H in a tube of radius 5, m = 2: a lower bound from the local energy, built term by term

An electron moves at distance r from a charge 1 fixed at the origin, and at distance ρ from the z axis. A hard wall confines it to ρ ≤ 5. E is the lowest level with angular momentum 2 about the z axis. In atomic units
  H = −∇²/2 + V, with V = −1/r.
A large variational calculation gives E ≈ 0.258723 (computed). The task is to prove a lower bound without a basis set.

The configurations are 0 ≤ ρ ≤ r with ρ ≤ 5. The lowest state is unique and has no nodes beyond those that its symmetry forces, so it is χ times a function of r and ρ, where χ = (x + iy)². As ∇²χ = 0, ∇²(χf) = χΔf, where Δf = ∇²f + 2∇χ·∇f/χ. Then
  |∇r|² = 1, |∇ρ|² = 1, ∇r·∇ρ = ρ/r, Δr = 6/r, Δρ = 5/ρ.

The local energy of φ = χ exp(−S) is
  W = Hφ/φ = V + ΔS/2 − |∇S|²/2.
For any state ψ of this form, integration by parts gives ⟨ψ|H − W|ψ⟩ = ∫|∇ψ − ψ∇φ/φ|²/2 ≥ 0, so E ≥ inf W (Barta's inequality). Here S must be finite inside the region. It may have cusps, but no kink across a surface, which would add a delta function to W. W is concave in the coefficients of S, so optimizing them is a convex problem with one constraint for each configuration, and only a few constraints are active. Adding a multiple of f to S changes W at the rate Δf/2 − ∇S·∇f. It can raise the best bound by at most its coefficient times the sum of these rates, weighted by the active constraints' Lagrange multipliers. Limits are for ε → 0⁺. Where W diverges, the constraint is that its leading coefficient is not negative, and the rates are those of that coefficient. The rates use the printed coefficients. Multipliers and optimized values are only computed. The multipliers add up to 1, apart from those where W diverges, and negligible ones are left out. “Proved” means that W ≥ the bound, with its denominators cleared, was verified rigorously for all configurations by Bernstein subdivision. Proved bounds are rounded down, and the gaps and their percentages come from the bounds and E as printed.

Start with S = αr + β ln(25 − ρ²), for which
  W = (3α − 1)/r − α²/2 − 6β/(25 − ρ²) + 2αβρ²/(r(25 − ρ²)) − 2(β² + β)ρ²/(25 − ρ²)².
With β = −1 and α = 0.35, E ≥ 0.178 is proved, which leaves a gap of 0.081 to the computed E.
At the optimum, the active constraints are:
  (1) r = 1/ε, ρ = 0 (far away, along the axis): W → −α²/2 − 6β/25, multiplier 0.73
  (2) r = 2.04, ρ = 2.04 (perpendicular to the axis): multiplier 0.27
  (3) r = 5, ρ = 5 − ε (at the wall, perpendicular to the axis): ε²W → −β²/2 − β/2, multiplier 0.46
Constraint (2) lies on r = ρ, where
  W = (3α − 1)/ρ − 6β/(25 − ρ²) − 2βρ²/(25 − ρ²)² − (α − 2βρ/(25 − ρ²))²/2.

Each new term comes from a scan of simple ones, with constants sized from the variational wave function. Every candidate in turn is added, with all the coefficients roughly optimized, and one is picked by how much of the gap it closes, with a penalty for a long Δf. The other candidates shown are sampled afterwards, favouring those that gain, but leaving out any that beat it or nearly tie. Pairs of the candidates shown are tried too, though some may be skipped. A pair is kept only if it looks clearly better than those tried that include the term picked and have no tiny coefficient. The search also tries dropping a term that it added earlier, or changing any constant in it. These tries are reported only when they are adopted.

Round 1. About 70 candidates are tried for a term γf, including these:
  f = ρ⁴/(5 + r²), Δf = 32ρ²/(5 + r²) − 30ρ⁴/(5 + r²)² + 8r²ρ⁴/(5 + r²)³.
  f = ρ³/r, Δf = 21ρ/r − 10ρ³/r³.
  f = ρ⁴/r, Δf = 32ρ²/r − 12ρ⁴/r³.
  f = ρ², Δf = 12.
  f = ρ⁴, Δf = 32ρ².
With all the coefficients optimized again:
  f | rates at (1), (2), (3) | weighted sum | best γ | bound
  ρ⁴/(5 + r²) | 0, 3.0, 0 | 0.81 | 0.026 | 0.184
  ρ³/r | 0, 3.3, 0 | 0.89 | 0.022 | 0.184
  ρ⁴/r | 0, 14, 0 | 3.8 | 0.0029 | 0.184
  ρ² | 6, 3.8, 0 | 5.4 | 0.018 | 0.219
  ρ⁴ | 0, 48, 0 | 13 | 0.00053 | 0.183
Keep ρ², so that S = αr + β ln(25 − ρ²) + γρ².
With γ = 0.01, β = −1 and α = 0.4, E ≥ 0.218 is proved, which leaves a gap of 0.041.
At the optimum, the active constraints are:
  (1) r = 3.28, ρ = 3.28 (perpendicular to the axis): multiplier 1
  (2) r = 5, ρ = 5 − ε (at the wall, perpendicular to the axis): ε²W → −β²/2 − β/2, multiplier 0.21

Round 2. About 60 candidates are tried for a term δf, including these:
  f = ρ²/(10 + r), Δf = 12/(10 + r) − 10ρ²/(r(10 + r)²) + 2ρ²/(10 + r)³.
  f = ρ⁴/(3 + r)⁴, Δf = 32ρ²/(3 + r)⁴ − 56ρ⁴/(r(3 + r)⁵) + 20ρ⁴/(3 + r)⁶.
  f = ρ²/(50 + r²), Δf = 12/(50 + r²) − 22ρ²/(50 + r²)² + 8r²ρ²/(50 + r²)³.
  f = ρ²/(5 + r²), Δf = 12/(5 + r²) − 22ρ²/(5 + r²)² + 8r²ρ²/(5 + r²)³.
With all the coefficients optimized again:
  f | rates at (1), (2) | weighted sum | best δ | bound
  ρ²/(10 + r) | −0.038, 0 | −0.038 | −0.69 | 0.241
  ρ⁴/(3 + r)⁴ | −0.012, 0 | −0.012 | −2.7 | 0.242
  ρ²/(50 + r²) | −0.014, 0 | −0.014 | −2.0 | 0.244
  ρ²/(5 + r²) | −0.10, 0 | −0.1 | −0.15 | 0.233
Keep ρ²/(50 + r²), so that S = αr + β ln(25 − ρ²) + γρ² + δρ²/(50 + r²).
With δ = −2, γ = 0.037, β = −1 and α = 0.399, E ≥ 0.244 is proved, which leaves a gap of 0.015.
At the optimum, the active constraints are:
  (1) r = 2.93, ρ = 2.93 (perpendicular to the axis): multiplier 0.53
  (2) r = 4.17, ρ = 4.17 (perpendicular to the axis): multiplier 0.26
  (3) r = 3.1, ρ = 0 (along the axis): W = −α²/2 + 30α/31 − 6β/25 + 6γ + 200δ/1987 − 10/31, multiplier 0.21
  (4) r = 5, ρ = 5 − ε (at the wall, perpendicular to the axis): ε²W → −β²/2 − β/2, multiplier 0.051
Constraint (3) lies on ρ = 0, where
  W = (3α − 1)/r − α²/2 − 6β/25 + 6γ + 6δ/(50 + r²).

Round 3. About 60 candidates are tried for a term ηf, including these:
  f = ρ⁴.
  f = ρ⁴/(3 + r), Δf = 32ρ²/(3 + r) − 14ρ⁴/(r(3 + r)²) + 2ρ⁴/(3 + r)³.
  f = ρ⁴/r³, Δf = 32ρ²/r³ − 30ρ⁴/r⁵.
  f = ln(30 + ρ²), Δf = 12/(30 + ρ²) − 4ρ²/(30 + ρ²)².
  f = ρ³/r², Δf = 21ρ/r² − 18ρ³/r⁴.
With all the coefficients optimized again:
  f | rates at (1), (2), (3), (4) | weighted sum | best η | bound
  ρ⁴ | 57, −190, 0, 0 | −19 | −0.00060 | 0.2517
  ρ⁴/(3 + r) | 6.6, −26, 0, 0 | −3.3 | −0.0027 | 0.2516
  ρ⁴/r³ | −0.46, −1.4, 0, 0 | −0.61 | −0.0041 | 0.2467
  ln(30 + ρ²) | 0.0222, −0.174, 0.2, 0 | 0.0085 | 1.7 | 0.2525
  ρ³/r² | −0.29, −1.3, 0, 0 | −0.49 | −0.0058 | 0.2459
Keep ln(30 + ρ²), so that S = αr + β ln(25 − ρ²) + γρ² + δρ²/(50 + r²) + η ln(30 + ρ²).
With η = 1.7, δ = −4.5, γ = 0.026, β = −1 and α = 0.424, E ≥ 0.2523 is proved, which leaves a gap of 0.0064.
At the optimum, the active constraints are:
  (1) r = 3.11, ρ = 2.72 (at 61° to the axis): multiplier 0.845
  (2) r = 4.34, ρ = 4.34 (perpendicular to the axis): multiplier 0.15
  (3) r = 35, ρ = 4.7 (at 8° to the axis): multiplier 0.005

Round 4. About 50 candidates are tried for a term ζf, including these:
  f = ρ⁶/r⁵, Δf = 60ρ⁴/r⁵ − 60ρ⁶/r⁷.
  f = ρ⁴/(r³(1 + r)), Δf = 32ρ²/(r³(1 + r)) − 30ρ⁴/(r⁵(1 + r)) − 8ρ⁴/(r⁴(1 + r)²) + 2ρ⁴/(r³(1 + r)³).
  f = ln(10 + r), Δf = 6/(r(10 + r)) − 1/(10 + r)².
  f = ρ, Δf = 5/ρ. It makes εW → 5ζ/2 at r = 1 + ε, ρ = ε, so ζ ≥ 0.
  f = r²/(5 + r²), Δf = 14/(5 + r²) − 22r²/(5 + r²)² + 8r⁴/(5 + r²)³.
One more from the sample is left out, because its weighted sum of rates is unreliable.
With all the coefficients optimized again:
  f | rates at (1), (2), (3) | weighted sum | best ζ | bound
  ρ⁶/r⁵ | 0.79, −1.9, −0.00070 | 0.38 | 0.0015 | 0.2529
  ρ⁴/(r³(1 + r)) | 0.089, −0.14, −0.00077 | 0.054 | 0.011 | 0.2530
  ln(10 + r) | 0.0147, −0.0901, −0.0190 | −0.0012 | −3.4 | 0.2556
  ρ | 0.21, −1.4, −3.3 | −0.049 | no gain (meaning under about 1% of what is left to gain)
  r²/(5 + r²) | −0.0046, −0.12, −0.00021 | −0.022 | −0.17 | 0.2549
Keep ln(10 + r), so that S = αr + β ln(25 − ρ²) + γρ² + δρ²/(50 + r²) + η ln(30 + ρ²) + ζ ln(10 + r).
With ζ = −3.4, η = 1.17, δ = −3.4, γ = 0.0206, β = −1 and α = 0.699, E ≥ 0.2554 is proved, which leaves a gap of 0.0033.

So far, S = 0.699r − ln(25 − ρ²) + 0.0206ρ² − 3.4ρ²/(50 + r²) + 1.17 ln(30 + ρ²) − 3.4 ln(10 + r)
gives E ≥ 0.2554. The gap is 4.1% of the first one. Optimized, all the terms give 0.2556, and leaving out one that was added earlier would give:
  without ρ²: 0.2468
  without ρ²/(50 + r²): 0.232
  without ln(30 + ρ²): 0.2474

The search went further. Those steps are left out, as each gained little or was not proved, but they did lead to a better bound. The best one proved is E ≥ 0.2562, which leaves a gap of 0.0025, and comes from
  S = 0.7218r − ln(25 − ρ²) + 0.0508ρ² − 3.02ρ²/(50 + r²) − 3.59 ln(10 + r) − 1.52ρ⁴/(10 + r)³ + 0.004ρ⁴/(5 + r²).